Four electrons on a sphere

Four electrons move on a continuous sphere of radius R = 1.5 bohr. In units of R and ħ²/mR², and with angular momenta l, H = Σ½lᵢ² + ΣV over six pairs, with V = 1.5/r along the chord r. E is the lowest level of symmetry ³Gᵉ.

Bounds are rounded outwards (lower ones down, upper ones up). Gaps come from the printed numbers.

Shells l = 0, 1, 2, 3, … have energies 0, 1, 3, 6, … This symmetry first occurs in the configuration sp²d, and has 1, 1, 3, 3, 9, 5, 18, … multiplets at kinetic energies 5, 7, 8, 9, 10, 12, 13, … So r ≤ 2 gives E ≥ 5 + 6 × 0.75 = 9.5.

In Legendre polynomials 1/r = ΣPₖ and r = 4/3 − (4/5)P₁ − (4/21)P₂ − (4/45)P₃ − … By exchange symmetry and angular momentum J, that state and the first of some other symmetries have these numbers of pairs.
pair | J | ⟨1/r⟩ = ⟨P₀⟩ + ⟨P₁⟩ + … | ⟨r⟩ | ³Gᵉ | ¹Gᵉ | ⁵Fᵉ | ⁵Dᵉ
sp, antisymmetric | 1 | 1 − 1/3 = 2/3 | 8/5 | 3/2 | 3/2 | 2 | 2
sp, symmetric | 1 | 1 + 1/3 = 4/3 | 16/15 | 1/2 | 1/2 | 0 | 0
sd, antisymmetric | 2 | 1 + 0 − 1/5 = 4/5 | 48/35 | 1 | 0 | 1 | 1
sd, symmetric | 2 | 1 + 0 + 1/5 = 6/5 | 136/105 | 0 | 1 | 0 | 0
p², antisymmetric | 1 | 1 + 0 − 1/5 = 4/5 | 48/35 | 0 | 0 | 1 | 1
p², symmetric | 2 | 1 + 0 + 1/25 = 26/25 | 232/175 | 1 | 1 | 0 | 0
pd, antisymmetric | 1 | 1 − 1/15 + 1/5 − 9/35 = 92/105 | 48/35 | 0 | 0 | 0 | 9/10
pd, antisymmetric | 2 | 1 + 1/5 − 1/5 − 3/35 = 32/35 | 128/105 | 0 | 0 | 2/3 | 1/6
pd, antisymmetric | 3 | 1 − 2/5 + 2/35 − 3/245 = 158/245 | 1208/735 | 3/2 | 3/2 | 4/3 | 14/15
pd, symmetric | 3 | 1 + 2/5 + 2/35 + 3/245 = 72/49 | 736/735 | 1/2 | 1/2 | 0 | 0
For ³Gᵉ, first order is 5 + 1.5 × (1.0000 + 0.6667 + 0.8000 + 1.0400 + 0.9673 + 0.7347), so E ≤ 12.814. Bazley's V ≥ Π(ΠV⁻¹Π)⁻¹Π, with Π projecting on this configuration, puts 1/⟨r⟩ for ⟨1/r⟩, giving 5 + 1.5 × (0.9375 + 0.4688 + 0.7292 + 0.7543 + 0.9127 + 0.4993) ≈ 11.453, but the untouched levels start at 7, so only that much is proved.

Projecting V + c on all products under a kinetic cut leaves the others above cut − 6c. For example 1/(V + 2.6) ≈ 0.259 − 0.0636P₁ − 0.0391P₂ − 0.0265P₃ − … Against Rayleigh–Ritz there, relative to the Coulomb shift 7.24:
cut | multiplets | c | lower | upper | gap | time
8 | 2 | 0 | 8.000 | 12.675 | 65% | 8 ms
10 | 8 | 0 | 10.000 | 12.489 | 34% | 20 ms
12 | 17 | 0 | 11.974 | 12.355 | 5.3% | 40 ms
14 | 40 | 0.2 | 12.044 | 12.294 | 3.5% | 0.097 s
18 | 81 | 0.9 | 12.106 | 12.263 | 2.2% | 0.21 s
22 | 168 | 1.6 | 12.132 | 12.251 | 1.6% | 0.40 s
28 | 380 | 2.6 | 12.152 | 12.242 | 1.2% | 2.7 s
At the last cut c = 0 would give 12.123. Altogether 12.152 ≤ E ≤ 12.242. In the trial state's main configurations, the projected (and trial) state has weight 0.916 (0.895) in sp²d, 0.031 (0.037) in s²pf, 0.023 (0.028) in p²d², 0.014 (0.019) in spdf and 0.006 (0.008) in sd³, and its pairs average P₁ ≈ −0.183 (−0.186), P₂ ≈ −0.037 (−0.043) and P₃ ≈ −0.008 (−0.011).

The same method encloses those other symmetries' lowest levels.
symmetry | first in | first order | lowest level | against E
¹Gᵉ | sp²d | 5 + 1.5 × (1.0000 + 0.6667 + 1.2000 + 1.0400 + 0.9673 + 0.7347) ≈ 13.413 | [12.31, 12.43] | 0.068 to 0.278 above
⁵Fᵉ | sp²d | 5 + 1.5 × (1.3333 + 0.8000 + 0.8000 + 0.6095 + 0.8599) ≈ 11.604 | [11.4971, 11.5056] | 0.6464 to 0.7449 below
⁵Dᵉ | sp²d | 5 + 1.5 × (1.3333 + 0.8000 + 0.8000 + 0.7886 + 0.1524 + 0.6019) ≈ 11.714 | [11.607, 11.619] | 0.533 to 0.635 below